Rotating before bounding: six Pauli strings on two qubits

Each site has a spin ½ with Pauli matrices X, Y, Z, and a string is a product of these. Enclose the lowest eigenvalue E₀ of
  (a) H = −3Z₂ − 2Z₁X₂ − 3Y₁X₂ − Z₁Z₂ − Y₁Z₂ + 3Z₁Y₂
  (b) H = −4Z₂ + 3Z₁X₂ − Y₁X₂ + 3Z₁Z₂ + 2Y₁Z₂ + 4Z₁Y₂
  (c) H = Z₂ + 3Z₁X₂ + Y₁X₂ − 3Z₁Z₂ + Y₁Z₂ − Z₁Y₂

Bounds, including intermediate ones, are rounded outwards (lower ones down, upper ones up). Percentages come from the rounded numbers as printed.

(a) A sum Σ aP of mutually anticommuting strings squares to Σ a², so it is at least −√(Σ a²). Splitting the terms into such groups,
  −2Z₁X₂ − 3Y₁X₂ − 3Z₂ ≥ −√(4 + 9 + 9) = −√22
  −Z₁Z₂ + 3Z₁Y₂ ≥ −√(1 + 9) = −√10
  −Y₁Z₂ ≥ −1
and E₀ ≥ −1 − √10 − √22 ≥ −8.8527.

A unitary U = exp(iθG/2) keeps the spectrum but changes this bound, so G and θ can be chosen to improve it. A string P that anticommutes with G becomes U†PU = cP + i·sPG, where c = cos θ and s = sin θ. G = Y₂ with c = 0.96, s = 0.28 sends
  −3Z₂ → −2.88Z₂ − 0.84X₂, −2Z₁X₂ → −1.92Z₁X₂ + 0.56Z₁Z₂, −3Y₁X₂ → −2.88Y₁X₂ + 0.84Y₁Z₂, −Z₁Z₂ → −0.96Z₁Z₂ − 0.28Z₁X₂, −Y₁Z₂ → −0.96Y₁Z₂ − 0.28Y₁X₂
and gives H′ = −2.88Z₂ − 0.84X₂ − 2.2Z₁X₂ − 0.4Z₁Z₂ − 3.16Y₁X₂ − 0.12Y₁Z₂ + 3Z₁Y₂.

Grouping again,
  −0.84X₂ − 0.4Z₁Z₂ + 3Z₁Y₂ ≥ −3.141
  −2.2Z₁X₂ − 3.16Y₁X₂ − 2.88Z₂ ≥ −4.809
  −0.12Y₁Z₂ ≥ −0.12
so E₀ ≥ −8.07.

For an upper bound, use the original H and take the state (unnormalized, with Z = 1 on ↑):
  7|↑↑⟩ + (2 − 3i)|↑↓⟩ + (4 + 2i)|↓↑⟩ + (−2 + 3i)|↓↓⟩ on sites 1 and 2, with ⟨Z₂⟩ = 43/95, ⟨Y₁X₂⟩ = 74/95, ⟨Y₁Z₂⟩ = 28/95, ⟨Z₁X₂⟩ = 32/95, ⟨Z₁Y₂⟩ = −74/95, ⟨Z₁Z₂⟩ = 29/95
This gives ⟨H⟩ = −3·(43/95) − 2·(32/95) − 3·(74/95) − 29/95 − 28/95 + 3·(−74/95) = −694/95 ≤ −7.3052.

Hence −8.07 ≤ E₀ ≤ −7.3052, a gap of 10% of the trial energy's depth below the spectrum's mean (at 0). Numerically (uncertified) E₀ ≈ −7.3403, so the lower bound has 95% of the slack.

(b) Grouping the terms,
  3Z₁X₂ − 4Z₂ + 4Z₁Y₂ ≥ −√(9 + 16 + 16) = −√41
  3Z₁Z₂ + 2Y₁Z₂ ≥ −√(9 + 4) = −√13
  −Y₁X₂ ≥ −1
and E₀ ≥ −1 − √13 − √41 ≥ −11.0087.

G = Y₂ with c = 0.96, s = 0.28 sends
  −4Z₂ → −3.84Z₂ − 1.12X₂, 3Z₁X₂ → 2.88Z₁X₂ − 0.84Z₁Z₂, −Y₁X₂ → −0.96Y₁X₂ + 0.28Y₁Z₂, 3Z₁Z₂ → 2.88Z₁Z₂ + 0.84Z₁X₂, 2Y₁Z₂ → 1.92Y₁Z₂ + 0.56Y₁X₂
and gives H′ = −3.84Z₂ − 1.12X₂ + 3.72Z₁X₂ + 2.04Z₁Z₂ − 0.4Y₁X₂ + 2.2Y₁Z₂ + 4Z₁Y₂.

Grouping again,
  −1.12X₂ + 2.04Z₁Z₂ + 2.2Y₁Z₂ ≥ −3.203
  3.72Z₁X₂ − 3.84Z₂ + 4Z₁Y₂ ≥ −6.678
  −0.4Y₁X₂ ≥ −0.4
so E₀ ≥ −10.281.

For an upper bound, use the original H and take the state:
  (1 + 3i)|↑↑⟩ + (1 − 2i)|↑↓⟩ + 7|↓↑⟩ + (1 + 2i)|↓↓⟩ on sites 1 and 2, with ⟨Z₂⟩ = 49/69, ⟨Y₁X₂⟩ = 26/69, ⟨Y₁Z₂⟩ = −50/69, ⟨Z₁X₂⟩ = −8/23, ⟨Z₁Y₂⟩ = −38/69, ⟨Z₁Z₂⟩ = −13/23
This gives ⟨H⟩ = −4·(49/69) + 3·(−8/23) − 26/69 + 3·(−13/23) + 2·(−50/69) + 4·(−38/69) = −221/23 ≤ −9.6086.

Hence −10.281 ≤ E₀ ≤ −9.6086, a gap of 7.0% of the trial energy's depth below the spectrum's mean (at 0). Numerically E₀ ≈ −9.6653, so the lower bound has 92% of the slack.

(c) Grouping the terms,
  3Z₁X₂ − 3Z₁Z₂ − Z₁Y₂ ≥ −√(9 + 9 + 1) = −√19
  Y₁X₂ + Z₂ ≥ −√(1 + 1) = −√2
  Y₁Z₂ ≥ −1
and E₀ ≥ −1 − √2 − √19 ≥ −6.7732.

G = Y₂ with c = 0.6, s = 0.8 sends
  Z₂ → 0.6Z₂ + 0.8X₂, 3Z₁X₂ → 1.8Z₁X₂ − 2.4Z₁Z₂, Y₁X₂ → 0.6Y₁X₂ − 0.8Y₁Z₂, −3Z₁Z₂ → −1.8Z₁Z₂ − 2.4Z₁X₂, Y₁Z₂ → 0.6Y₁Z₂ + 0.8Y₁X₂
and gives H′ = 0.6Z₂ + 0.8X₂ − 0.6Z₁X₂ − 4.2Z₁Z₂ + 1.4Y₁X₂ − 0.2Y₁Z₂ − Z₁Y₂.

Grouping again,
  0.8X₂ − 4.2Z₁Z₂ − Z₁Y₂ ≥ −4.391
  −0.6Z₁X₂ + 1.4Y₁X₂ + 0.6Z₂ ≥ −1.638
  −0.2Y₁Z₂ ≥ −0.2
so E₀ ≥ −6.229.

For an upper bound, use the original H and take the state:
  4i|↑↑⟩ − 2i|↑↓⟩ + (2 + i)|↓↑⟩ + 7|↓↓⟩ on sites 1 and 2, with ⟨Z₂⟩ = −16/37, ⟨Y₁X₂⟩ = −24/37, ⟨Y₁Z₂⟩ = ⟨Z₁X₂⟩ = −22/37, ⟨Z₁Y₂⟩ = 7/37, ⟨Z₁Z₂⟩ = 28/37
This gives ⟨H⟩ = −16/37 + 3·(−22/37) − 24/37 − 3·(28/37) − 22/37 − 7/37 = −219/37 ≤ −5.9189.

Hence −6.229 ≤ E₀ ≤ −5.9189, a gap of 5.2% of the trial energy's depth below the spectrum's mean (at 0). Numerically E₀ ≈ −5.9880, so the lower bound has 78% of the slack.